A sum of squares for the transverse-field Ising model on a graph of five sites and five bonds

Each site has a spin ½ with Pauli matrices X, Y, Z, and a string is a product of these. Enclose the lowest eigenvalue E₀ of
  (a) H = −Z₁Z₂ − 2Z₂Z₃ − 4Z₂Z₄ − 2Z₃Z₄ − Z₄Z₅ − X₁ − X₂ − X₃ − X₄ − X₅
  (b) H = Z₁Z₂ + Z₂Z₃ + Z₂Z₄ + Z₃Z₄ + Z₄Z₅ − 3X₁ − 3X₂ − 3X₃ − 3X₄ − 3X₅
  (c) H = Z₁Z₂ − 2Z₂Z₃ + 2Z₂Z₄ − 2Z₃Z₄ + Z₄Z₅ − 2X₁ − 2X₂ − X₃ − 2X₄ − 2X₅

Bounds are rounded outwards (lower ones down, upper ones up). Unless stated otherwise, percentages come from the rounded numbers as printed.

(a) Giving each term its own lowest eigenvalue, E₀ ≥ −15. The aim is to write the energy as a constant plus squares A†A, whose means cannot be negative. H is unchanged by the site permutation (1 5)(2 4). Average the ground state over the group that this generates, and write ≃ between operators that then have equal means. Then H ≃ −2Z₁Z₂ − 4Z₂Z₃ − 4Z₂Z₄ − 2X₁ − 2X₂ − X₃. In A†A, two strings with real coefficients leave a cross term only if they commute, and a relative factor i reverses that. Take
  A₁ = 2 − Z₂Z₃ − 4X₂ − 4iY₂Z₄
    A₁†A₁ = 37 − 4Z₂Z₃ − 16X₂ + 8X₂Z₃Z₄ − 32Z₂Z₄ ≃ 37 − 4Z₂Z₃ − 16X₂ + 8Z₂Z₃X₄ − 32Z₂Z₄
  A₂ = 3 − 2Z₁Z₂ − 2X₁
    A₂² = 17 − 12Z₁Z₂ − 12X₁
  A₃ = 3 − 3Z₂Z₃ + iZ₂Y₃ + iY₂Z₄
    A₃†A₃ = 20 − 18Z₂Z₃ − 6X₃ − 6X₂Z₃Z₄ ≃ 20 − 18Z₂Z₃ − 6X₃ − 6Z₂Z₃X₄
Let W = 3A₁†A₁ + 4A₂² + 4A₃†A₃, and compare it with the energy term by term:
operator | coefficient in W | in 24H
Z₁Z₂ | 4·(−12) = −48 | −48
Z₂Z₃ | 3·(−4) + 4·(−18) = −84 | −96
Z₂Z₄ | 3·(−32) = −96 | −96
X₁ | 4·(−12) = −48 | −48
X₂ | 3·(−16) = −48 | −48
X₃ | 4·(−6) = −24 | −24
Z₂Z₃X₄ | 3·8 + 4·(−6) = 0 | 0
1 | 3·37 + 4·17 + 4·20 = 259 | 0
So 24H ≃ W − 259 − 12Z₂Z₃. As ⟨W⟩ ≥ 0 and no string's mean exceeds 1 in size, E₀ ≥ (−259 − 12)/24 = −271/24 ≥ −11.2917.

For an upper bound, take these blocks side by side (unnormalized, with Z = 1 on ↑):
  2|↑⟩ + |↓⟩ on site 1, with ⟨X₁⟩ = 4/5, ⟨Z₁⟩ = 3/5
  7|↑↑↑⟩ + |↑↑↓⟩ + |↑↓↑⟩ + |↓↑↑⟩ on sites 2, 3 and 4, with ⟨X₂⟩ = ⟨X₃⟩ = ⟨X₄⟩ = 7/26, ⟨Z₂⟩ = ⟨Z₄⟩ = 25/26, ⟨Z₂Z₃⟩ = ⟨Z₂Z₄⟩ = ⟨Z₃Z₄⟩ = 12/13
  2|↑⟩ + |↓⟩ on site 5, with ⟨X₅⟩ = 4/5, ⟨Z₅⟩ = 3/5
A term's mean is the product of its parts' means in the blocks. This gives ⟨H⟩ = −(3/5)·(25/26) − 2·(12/13) − 4·(12/13) − 2·(12/13) − (25/26)·(3/5) − 4/5 − 7/26 − 7/26 − 7/26 − 4/5 = −1423/130 ≤ −10.9461.

Hence −11.2917 ≤ E₀ ≤ −10.9461, a gap of 3.2% of the trial energy's depth below the spectrum's mean (at 0). Numerically (uncertified) E₀ ≈ −11.1319, so the upper bound has 54% of the slack. Of the unrounded lower bound's slack in the ground state, in shares rounded to add up, the squares in turn hold 33%, 12%, 39%, and the leftover terms 16%.

(b) Term by term, E₀ ≥ −20. Average as before. Then H ≃ 2Z₁Z₂ + 2Z₂Z₃ + Z₂Z₄ − 6X₁ − 6X₂ − 3X₃. Take
  A₁ = 3 − 3X₁ + iY₁Z₂
    A₁†A₁ = 19 − 18X₁ + 6Z₁Z₂
  A₂ = 6 + Z₂Z₃ + Z₂Z₄ − 6X₂
    A₂² = 74 + 12Z₂Z₃ + 12Z₂Z₄ − 72X₂ + 2Z₃Z₄ ≃ 74 + 14Z₂Z₃ + 12Z₂Z₄ − 72X₂
  A₃ = 3Z₃ + Z₄ − 3iY₃
    A₃†A₃ = 19 + 6Z₃Z₄ − 18X₃ ≃ 19 + 6Z₂Z₃ − 18X₃
Let W = 12A₁†A₁ + 3A₂² + 5A₃†A₃:
operator | in W | in 36H
Z₁Z₂ | 12·6 = 72 | 72
Z₂Z₃ | 3·14 + 5·6 = 72 | 72
Z₂Z₄ | 3·12 = 36 | 36
X₁ | 12·(−18) = −216 | −216
X₂ | 3·(−72) = −216 | −216
X₃ | 5·(−18) = −90 | −108
1 | 12·19 + 3·74 + 5·19 = 545 | 0
So 36H ≃ W − 545 − 18X₃. Thus E₀ ≥ (−545 − 18)/36 = −563/36 ≥ −15.6389.

For an upper bound, take these blocks side by side:
  5|↑↑⟩ + 6|↑↓⟩ + 6|↓↑⟩ + 5|↓↓⟩ on sites 1 and 2, with ⟨X₁⟩ = ⟨X₂⟩ = 60/61, ⟨Z₂⟩ = 0, ⟨Z₁Z₂⟩ = −11/61
  4|↑↑↑⟩ + 5|↑↑↓⟩ + 6|↑↓↑⟩ + 5|↑↓↓⟩ + 5|↓↑↑⟩ + 6|↓↑↓⟩ + 5|↓↓↑⟩ + 4|↓↓↓⟩ on sites 3, 4 and 5, with ⟨X₃⟩ = ⟨X₅⟩ = 50/51, ⟨Z₃⟩ = ⟨Z₄⟩ = 0, ⟨X₄⟩ = 49/51, ⟨Z₃Z₄⟩ = ⟨Z₄Z₅⟩ = −10/51
This gives ⟨H⟩ = −11/61 − 10/51 − 10/51 − 3·(60/61) − 3·(60/61) − 3·(50/51) − 3·(49/51) − 3·(50/51) ≤ −15.2388.

Hence −15.6389 ≤ E₀ ≤ −15.2388, a gap of 2.6% of the trial energy's depth below the spectrum's mean (at 0). Numerically E₀ ≈ −15.3797, so the lower bound has 65% of the slack. The squares hold 32%, 33%, 31%, and the leftover terms 4%.

(c) Term by term, E₀ ≥ −17. Average as before. Then H ≃ 2Z₁Z₂ − 4Z₂Z₃ + 2Z₂Z₄ − 4X₁ − 4X₂ − X₃. Take
  A₁ = 7 − 3Z₂Z₃ + 3Z₂Z₄ − Z₃Z₄ − 6X₂ + 2iY₁Z₂
    A₁†A₁ = 108 − 48Z₂Z₃ + 48Z₂Z₄ − 32Z₃Z₄ − 84X₂ + 12X₂Z₃Z₄ − 24Y₁Y₂ ≃ 108 − 80Z₂Z₃ + 48Z₂Z₄ − 84X₂ + 12Z₂Z₃X₄ − 24Y₁Y₂
  A₂ = 4 + 2Z₄Z₅ − 4X₅ − iY₄Z₅
    A₂†A₂ = 37 + 16Z₄Z₅ − 32X₅ − 4X₄ + 8Y₄Y₅ ≃ 37 + 16Z₁Z₂ − 32X₁ − 4X₂ + 8Y₁Y₂
  A₃ = 4Z₂Z₄ − 6Z₃Z₄ + 3X₂ + 6iY₃Z₄
    A₃†A₃ = 97 − 48Z₂Z₃ − 36X₂Z₃Z₄ − 72X₃ ≃ 97 − 48Z₂Z₃ − 36Z₂Z₃X₄ − 72X₃
Let W = 3A₁†A₁ + 9A₂†A₂ + A₃†A₃:
operator | in W | in 72H
Z₁Z₂ | 9·16 = 144 | 144
Z₂Z₃ | 3·(−80) − 48 = −288 | −288
Z₂Z₄ | 3·48 = 144 | 144
X₁ | 9·(−32) = −288 | −288
X₂ | 3·(−84) + 9·(−4) = −288 | −288
X₃ | −72 | −72
Z₂Z₃X₄ | 3·12 − 36 = 0 | 0
Y₁Y₂ | 3·(−24) + 9·8 = 0 | 0
1 | 3·108 + 9·37 + 97 = 754 | 0
So 72H ≃ W − 754. As ⟨W⟩ ≥ 0, E₀ ≥ −377/36 ≥ −10.4723.

For an upper bound, start from the state with X₁ = X₂ = X₃ = X₄ = X₅ = 1. With c = cos θ and s = sin θ, U = exp(iθG/2) has U†PU = cP + i·sPG if P anticommutes with G. Apply U in turn for
  G = Y₃Z₄, c₁ = 4/5, s₁ = 3/5
  G = Z₂Y₃, c₂ = 12/13, s₂ = 5/13
  G = Z₄Y₅, c₃ = 24/25, s₃ = −7/25
  G = Y₁Z₂, c₄ = 24/25, s₄ = −7/25
Only products of the fixed strings have nonzero means in the starting state, so ⟨Z₁Z₂⟩ = s₄ = −7/25, ⟨Z₂Z₃⟩ = c₁s₂ = 4/13, ⟨Z₂Z₄⟩ = 0, ⟨Z₃Z₄⟩ = s₁c₂ = 36/65, ⟨Z₄Z₅⟩ = s₃ = −7/25, ⟨X₁⟩ = c₄ = 24/25, ⟨X₂⟩ = c₂c₄ = 288/325, ⟨X₃⟩ = c₁c₂ = 48/65, ⟨X₄⟩ = c₁c₃ = 96/125, ⟨X₅⟩ = c₃ = 24/25. This gives ⟨H⟩ = −7/25 − 2·(4/13) − 2·(36/65) − 7/25 − 2·(24/25) − 2·(288/325) − 48/65 − 2·(96/125) − 2·(24/25) ≤ −10.1698.

Hence −10.4723 ≤ E₀ ≤ −10.1698, a gap of 3.0% of the trial energy's depth below the spectrum's mean (at 0). Numerically E₀ ≈ −10.3076, so the lower bound has 54% of the slack. The squares hold 30%, 16%, 54%.